Error bounds on the spin population of B in BP⁻

BP⁻ has a bond of 1.69 Å, with z pointing from B to P. Ĥ is the Coulomb Hamiltonian of 9 electrons (12 more are frozen) in 8 orbitals: 5σ² 6σ² 2π⁴ 7σ¹ of Hartree–Fock (ROHF) in aug-cc-pVDZ, and the 3 virtual combinations closest to the STO-3G space. Its rounded integrals define a finite-basis problem, not the continuum one. Energies are in mEh, with totals counted from E(ROHF) = −365.347 Eh. The spin-averaged Fock levels are 5σ −574 (64% on P), 6σ −234 (75% on P), 2π −96 (66% on P), 7σ 31 (92% on B), 3π 460 (66% on B) and 8σ 890 (52% on P). Percentages are uncertified weights of orbitals on atoms and, below, of vectors in excitations i → a of the ROHF determinant (only the largest are listed).

ψ is the lowest of 616 ²A₁ states (in C₂v), and A is the spin population of B, n↑ − n↓ on that atom for the largest S_z. Operators are projected on these states. Atomic orbitals are the valence STO-3G functions, projected on the active orbitals and Löwdin-orthogonalized. Enclose ⟨A⟩ in ψ from the means E, a and standard deviations σ, Δ of Ĥ, A in trial states φ: configuration interaction truncated by excitation rank. A sharp floor under the second level may be used. Bounds are rounded outwards. Widths are taken from the printed bounds; other table entries, intermediate steps and diagnostics use unrounded values.

As an exception, ratios quoted in the text come from the printed numbers. Bounds on sin θ are rounded up, and the worst-case cos θ down.

The one-electron matrix of n↑ has the rounded eigenvalues 0 (×4), 1 (×4). Filling the unrounded ones from either end with 5 up spins and 4 down spins gives A₋ = −3 ≤ A ≤ A₊ = 4. The determinant's Δ² = 0.722² is 57% 2π → 3π, 19% 5σ → 8σ and 8.4% 6σ → 7σ, and its σ² = 295² is 35% 2π² → 3π², 16% 6σ 2π → 3π 8σ and 15% 5σ 2π → 3π 8σ. The second ²A₁ level (75% 6σ → 7σ), rounded down, is β = 102. A verified Cholesky factorization of Ĥ − β plus a rank-one term proves that only ψ lies below it (this step needs the whole matrix, and is not timed below).

Write ψ = φ cos θ + χ sin θ, with χ ⊥ φ. Any admixture of levels above β adds to the spread of φ's energy, so (Temple, Eckart) tan θ ≤ σ/(β − E), which for CISD is 103.5/(102 + 68.4): at worst, sin θ = 0.5192 and cos θ = 0.8546. If B ⪰ 0 has mean b in φ, Cauchy–Schwarz gives ⟨B⟩ ≥ ⟨ψ|B|φ⟩²/b ≥ (b cos θ − Δ sin θ)²/b for a positive bracket (Weinhold). Here a = 0.991 and Δ = 0.7719. For B = A + 3 the bracket is 3.991×0.8546 − 0.7719×0.5192 = 3.010, so ⟨A⟩ ≥ −3 + 3.010²/3.991 ≈ −0.73. For B = 4 − A the bracket is 3.009×0.8546 − 0.7719×0.5192 = 2.171, so ⟨A⟩ ≤ 4 − 2.171²/3.009 ≈ 2.44.

The same steps for each trial state, with the milliseconds taken to find it, give:
φ | dimension | ms | E | σ | a | Δ | sin θ ≤ | lower | upper
ROHF | 1 | <0.1 | 0.0 | 295 | 0.916 | 0.722 | 0.946 | −2.91 | 3.97
CIS | 12 | 0.3 | −3.7 | 292 | 0.988 | 0.693 | 0.941 | −2.88 | 3.96
CISD | 79 | 1 | −68.4 | 103 | 0.991 | 0.772 | 0.520 | −0.73 | 2.44
CISDT | 258 | 5 | −70.5 | 79.6 | 1.005 | 0.767 | 0.420 | −0.26 | 2.08
CISDTQ | 478 | 22 | −73.3 | 25.0 | 1.006 | 0.772 | 0.141 | 0.71 | 1.28
CISDTQ5 | 588 | 36 | −73.5 | 7.33 | 1.007 | 0.772 | 0.0418 | 0.93 | 1.08
CISDTQ56 | 614 | 38 | −73.6 | 1.23 | 1.007 | 0.772 | 0.00698 | 0.995 | 1.018

The ROHF value, 0.9158, is first excluded by CISDTQ5, and CISDTQ56 proves that correlation in this space raises ⟨A⟩ by 0.079 to 0.103. ⟨A⟩ is positive, as CISDTQ is the first to prove. The width at CISDTQ56 is 25% of 0.0909, the distance from ROHF's 0.9158 to the uncertified true 1.0067.

Diagonalization (uncertified) gives E₀ = −73.56 and ⟨A⟩ = 1.0067, and locates the slack. For some of the trial states, the table compares the bound on sin θ that an exact E₀ would allow with the true value, and then shows what the error χ is made of and how much it changes ⟨A⟩:
φ | E − E₀ | Eckart's √((E − E₀)/(β − E₀)) | true sin θ | χ | unsigned cosine of χ and (A − a)φ | linear term, sin 2θ ⟨χ, Aφ⟩ | ⟨A⟩ − a
CISD | 5.2 | 0.18 | 0.058 | 46% quadruples | 0.17 | 0.015 | 0.015
CISDT | 3.1 | 0.14 | 0.043 | 83% quadruples | 0.031 | 0.0020 | 0.0020
CISDTQ | 0.23 | 0.037 | 0.010 | 85% 5-fold excitations | 0.021 | 0.00033 | 0.00030
CISDTQ5 | 0.017 | 0.0099 | 0.0024 | 95% 6-fold excitations | 0.0054 | 2.0×10⁻⁵ | 2.0×10⁻⁵
CISDTQ56 | 0.00037 | 0.0015 | 0.00030 | 97% 7-fold excitations | 0.0053 | −2.5×10⁻⁶ | −2.6×10⁻⁶

At CISDT, the bound on sin θ is 9.8 times the truth: it allows for an error only 176 above E₀, while the root-mean-square excitation is 1870. For CISDT, (A − a)φ is 95% singles and χ mainly quadruples, and taking the two as parallel overstates the linear term 32-fold.

With CISDTQ56's sin θ ≤ 0.00698, other observables are bounded too:
observable | range | ROHF | a | Δ | lower | upper
local spin of P, S² of the electrons in its valence atomic orbitals | [0, 6] | 1.064 | 1.353 | 1.10 | 1.337 | 1.369
quadrupole moment Θ_zz, ½Σq(3z² − r²) over all charges q, about the centre of nuclear charge (in ea₀²) | [−36.6, 16.9] | −0.16 | −0.79 | 5.44 | −0.87 | −0.71

Varying B–P, with new orbitals, CISDTQ56 gives:
B–P | β − E | σ | sin θ ≤ | range | a | Δ | lower | upper
1.50 Å | 190 | 0.842 | 0.00445 | [−3, 4] | 1.043 | 0.756 | 1.035 | 1.050
1.69 Å | 176 | 1.23 | 0.00698 | [−3, 4] | 1.007 | 0.772 | 0.995 | 1.018
2.00 Å | 140 | 1.57 | 0.0112 | [−3, 4] | 0.881 | 0.806 | 0.862 | 0.900
2.30 Å | 112 | 1.18 | 0.0106 | [−3, 4] | 0.674 | 0.810 | 0.656 | 0.692
2.70 Å | 89 | 0.438 | 0.00491 | [−3, 4] | 0.510 | 0.746 | 0.502 | 0.518

So ⟨A⟩ falls at each step from 1.50 Å to 2.70 Å.